Lowest level of a nonomino with attractive walls

A · B ·
C D E F
G H I ·

In the union of these 9 unit squares, a particle has the energy ∫|∇ψ|² + ∮αψ², so that ∂ψ/∂n + αψ = 0 on the boundary. Here α = −1.5 on every wall. Bound the lowest eigenvalue λ, in the continuum. How does λ respond to a change of one wall?

Bounds are rounded outwards (lower ones down, upper ones up). Gaps come from the printed bounds.

A constant ψ gives λ ≤ (−1.5×16)/9 = −8/3. Along a straight run of squares, the energy per unit probability is at least the lowest level of an interval with the same length and end coefficients.

direction | runs | length | α at the ends | level ≥
along x | A, B | 1 | −1.5, −1.5 | −3.922
along x | CDEF | 4 | −1.5, −1.5 | −2.272
along x | GHI | 3 | −1.5, −1.5 | −2.344
along y | ACG, BEI | 3 | −1.5, −1.5 | −2.344
along y | DH | 2 | −1.5, −1.5 | −2.631
along y | F | 1 | −1.5, −1.5 | −3.922

No square's two runs are cheaper than A's, so slicing gives λ ≥ −6.266.

From above, try a piecewise bilinear ψ with these corner values:

 5  5 17 16  ·
 1  1  2  4 17
 0  0  0  2 17
 0  0  1  2  ·

Summed over A to I, ∫|∇ψ|² = (96 + 1104 + 6 + 16 + 48 + 1186 + 0 + 4 + 16)/6 = 1238/3 and ∫ψ² = (372 + 3972 + 12 + 28 + 168 + 4192 + 0 + 4 + 64)/36 = 2203/9. The integral of ψ² is 3212/3 where α = −1.5. So λ ≤ −10740/2203 ≤ −4.875.

Hersch's method gives each shared edge its own number p, and adds p∫ψ² over that edge to the energy on one side and −p∫ψ² on the other, which changes nothing in total. Each square then separates into intervals with these Robin coefficients at their ends (α at walls), and λ is at least the lowest square's level. The table gives each interval's two coefficients and its ground state, with rounded constants and coordinates measured within the square, and adds up the exact levels, each rounded down.

square | x ends: ground state | y ends: ground state | level ≥
A | (−1.5, −1.5): cosh(1.98x − 0.99) | (1.7, −1.5): sinh(1.49y + 1.4) | −3.922 − 2.221 = −6.143
B | (−1.5, −1.5): cosh(1.98x − 0.99) | (1.7, −1.5): sinh(1.49y + 1.4) | −3.922 − 2.221 = −6.143
C | (−1.5, −0.6): cosh(1.72(1−x) − 0.37) | (0.9, −1.7): cosh(1.73y + 0.58) | −2.945 − 3.007 = −5.952
D | (0.6, −1.9): cosh(1.94x + 0.32) | (1.3, −1.5): cosh(1.51y + 1.3) | −3.771 − 2.284 = −6.055
E | (1.9, −1.7): sinh(1.69x + 1.4) | (1.4, −1.7): cosh(1.71y + 1.2) | −2.868 − 2.928 = −5.796
F | (1.7, −1.5): sinh(1.49x + 1.4) | (−1.5, −1.5): cosh(1.98y − 0.99) | −2.221 − 3.922 = −6.143
G | (−1.5, −0.6): cosh(1.72(1−x) − 0.37) | (−1.5, −0.9): cosh(1.78(1−y) − 0.56) | −2.945 − 3.177 = −6.122
H | (0.6, −1.5): cosh(1.56x + 0.41) | (−1.5, −1.3): cosh(1.90(1−y) − 0.84) | −2.434 − 3.620 = −6.054
I | (1.5, −1.5): exp(1.5x) | (−1.5, −1.4): cosh(1.94(1−y) − 0.91) | −2.250 − 3.763 = −6.013

Hence λ ≥ −6.143, set by A, B and F. Subdividing tightens this. Each row below uses the optimal p on its grid for the lower bound, and Rayleigh–Ritz with piecewise biquadratic functions for the upper one. Graded parts grow as 1:3:5:… from both ends.

parts per side | numbers p | functions | lower | upper | gap/(−upper) | time
1 | 10 | 53 | −6.135 | −6.066 | 1.1% | 6 ms
2 equal | 56 | 177 | −6.107 | −6.086 | 0.35% | 10 ms
4 graded | 256 | 641 | −6.0965 | −6.0912 | 0.087% | 30 ms
8 graded | 1088 | 2433 | −6.0934 | −6.0920 | 0.023% | 80 ms
16 graded | 4480 | 9473 | −6.09245 | −6.09211 | 0.0056% | 0.4 s

With a single wall changed, the same two methods give these enclosures of λ, for seven of the twelve walls.

wall | α | lower | upper
bottom of F | −1.5 → 0 | −6.070 | −6.068
top of D | −1.5 → 0 | −6.087 | −6.085
right of F | −1.5 → 0 | −6.070 | −6.068
right of B | −1.5 → 0 | −6.069 | −6.068
bottom of GHI | −1.5 → 0 | −6.090 | −6.088
right of I | −1.5 → 0 | −6.085 | −6.083
top of B | −1.5 → 0 | −6.069 | −6.068